Lehmann's bounds on two ¹Σ⁺ levels of Li₂He₂⁸⁺ (line with spacings R, 2R/3 and R, R = 1 bohr)

Two electrons move in the continuum around fixed nuclei: Li(1), He(1), Li(2) and He(2) lie on a line in that order, with spacings R, 2R/3 and R, where R = 1. In atomic units Ĥ = h₁ + h₂ + 1/r₁₂, with h = −∇²/2 − 3/r_Li(1) − 2/r_He(1) − 3/r_Li(2) − 2/r_He(2). Energies omit the nuclear repulsion, 6/0.6667 + 2·6/1 + 4/1.6667 + 9/1.6667 + 6/2.6667 ≈ 31.05. The point group is C∞v, of whose rotations about the z axis only multiples of 45° are used to sort the states. In the sector ¹Σ⁺ (totally symmetric), the levels are E₀ ≤ E₁ ≤ …, with each multiplet counted once. Enclose the lowest few together.

Energy bounds are rounded outwards (lower ones and ρ down, upper ones up), and certified gaps are rounded up. The height above E₀ and its percentage come from the printed bounds.

The states of h below −2.35 are counted by the eigenvalues above 1 of its Birman–Schwinger kernel. Expanding that in 2024 Sturmians, with a bound on the rest, shows that eigenvalue number 29 is at most 0.987, so there are only 28: 10×σ + 5×π + 3×δ + φ. Gaussian orbitals |i⟩ approximate those, and 3×π + 5×σ + δ more allow for correlation. Bounds on their residuals prove h ≥ Σ eᵢ|i⟩⟨i| − 2.35(1 − P), where P projects on all 41. These are the main ones used below, with their radius about the centre of charge, their mean inverse distance from each kind of centre (which shows where they sit) and their e:

orbital | √⟨r²⟩ | ⟨1/r_Li(1)⟩ | ⟨1/r_He(1)⟩ | ⟨1/r_Li(2)⟩ | ⟨1/r_He(2)⟩ | e
1σ | 0.617 | 0.74 | 1.95 | 2.82 | 0.87 | −11.580
2σ | 1.14 | 2.44 | 1.29 | 1.04 | 0.54 | −9.359
3σ | 1.19 | 1.27 | 1.48 | 1.21 | 1.30 | −7.573
4σ | 1.4 | 0.85 | 1.11 | 1.45 | 1.57 | −6.088
5σ | 1.5 | 0.63 | 0.97 | 0.83 | 0.70 | −4.811

Without repulsion a configuration has its bare energy, the sum of its e. A state with an electron outside P is only known to lie above −11.580 − 2.35 = −13.930, a ceiling on every bound from these orbitals. Bazley's projection restores part of the repulsion: by Cauchy–Schwarz, 1/r₁₂ is at least the operator that is (Q r₁₂ Q)⁻¹ on a set Q of configurations and 0 elsewhere, so that replacement lowers every level.

Alone in Q, a configuration is lifted by 1/⟨r₁₂⟩, which is less than its true ⟨1/r₁₂⟩, while the others stay at their bare energies. The lowest few are:

sector | configuration | bare | ⟨r₁₂⟩ | bare + 1/⟨r₁₂⟩ | ⟨1/r₁₂⟩
¹Σ⁺ | (1σ)² | −11.580 − 11.580 = −23.160 | 0.7294 | −21.79 | 1.86
¹Σ⁺ | 1σ 2σ | −11.580 − 9.359 = −20.939 | 1.218 | −20.12 | 1.14
¹Σ⁺ | 1σ 3σ | −11.580 − 7.573 = −19.153 | 1.115 | −18.26 | 1.31
¹Σ⁺ | (2σ)² | −9.359 − 9.359 = −18.718 | 1.005 | −17.72 | 1.51
¹Σ⁺ | 1σ 4σ | −11.580 − 6.088 = −17.668 | 1.271 | −16.88 | 1.22
¹Σ⁺ | 2σ 3σ | −9.359 − 7.573 = −16.932 | 1.283 | −16.15 | 1.28
¹Σ⁺ | 1σ 5σ | −11.580 − 4.811 = −16.391 | 1.498 | −15.72 | 0.856

That projection supplies a ρ ≤ Eₙ. Take the lowest n Ritz functions ψ of K correlated Gaussians, with upper bounds λ and residuals r = (Ĥ − λ)ψ. If their matrix of (Ĥ − x)(Ĥ − ρ) has k negative eigenvalues, then at least k levels lie between x and ρ, so Eₙ₋ₖ > x. That is Lehmann's bound. Even with half its kinetic energy, h is certified to stay above −17.8. So with T the electrons' kinetic energy and any s > 0, Ĥ + c ≥ (T + s)/2 for c = 35.6 + s/2. Dividing the product by Ĥ + c gives a weighted bound, in which (ρ + c)μ takes the place of ‖r‖² when x is near λ, for a certified μ ≥ 2⟨r|(T + s)⁻¹|r⟩. For comparison, "one by one" estimates the gap from applying that to single functions from the top down, each taking as its ρ the better of the result for the level above and Bazley's bound on it.

¹Σ⁺ has 15·16/2 (σ⊗σ) + 8·9/2 (π⊗π) + 4·5/2 (δ⊗δ) + 1·2/2 (φ⊗φ) = 167 configurations. With Q made from the lowest orbitals:

orbitals | size of Q | E₀ ≥ | E₁ ≥ | E₂ ≥
1 | 1 | −21.789 | −20.939 | −19.153
2 | 3 | −21.758 | −20.057 | −19.153
3 | 6 | −21.731 | −20.032 | −18.159
5 | 7 | −21.719 | −20.032 | −18.159
7 | 16 | −21.669 | −19.982 | −18.125
12 | 25 | −21.665 | −19.975 | −18.119
18 | 47 | −21.646 | −19.968 | −18.084
28 | 77 | −21.642 | −19.964 | −18.072
34 | 113 | −21.611 | −19.955 | −18.037
41 | 167 | −21.558 | −19.926 | −18.008

Take n = 2, ρ = −18.008, s = 5 and c = 38.1. In brackets is each Ritz value's gap to its weighted lower bound, with both rounded outwards:

K | λ₀ | λ₁ | seconds
8 | −21.218 (3.952) | −19.514 (3.637) | 0.1
16 | −21.361 (0.938) | −19.757 (2.020) | 0.3
32 | −21.417 (0.235) | −19.832 (0.607) | 0.6
64 | −21.431 (0.044) | −19.853 (0.125) | 1.9
128 | −21.4344 (0.0055) | −19.857 (0.017) | 6.2
256 | −21.43472 (0.00055) | −19.8581 (0.0016) | 25

At K = 256, the certified gaps compare with the estimates from the matrix's diagonal alone:

level | ‖r‖²/(ρ − λ) | unweighted gap | μ(ρ + c)/(ρ − λ) | weighted gap | one by one
E₀ | 1.37/3.42672 ≈ 0.40 | 0.41 | 9.20×10⁻⁵·20.092/3.42672 ≈ 0.00054 | 0.00055 | 0.0011
E₁ | 1.67/1.8501 ≈ 0.90 | 0.91 | 0.000138·20.092/1.8501 ≈ 0.0015 | 0.0016 | 0.0015

level | leading configurations (uncertified) | best enclosure | height above E₀
E₀ | (1σ)² 95% | [−21.43527, −21.43472] | —
E₁ | 1σ 2σ 92% | [−19.8597, −19.8581] | [1.57502, 1.57717] (±0.068%)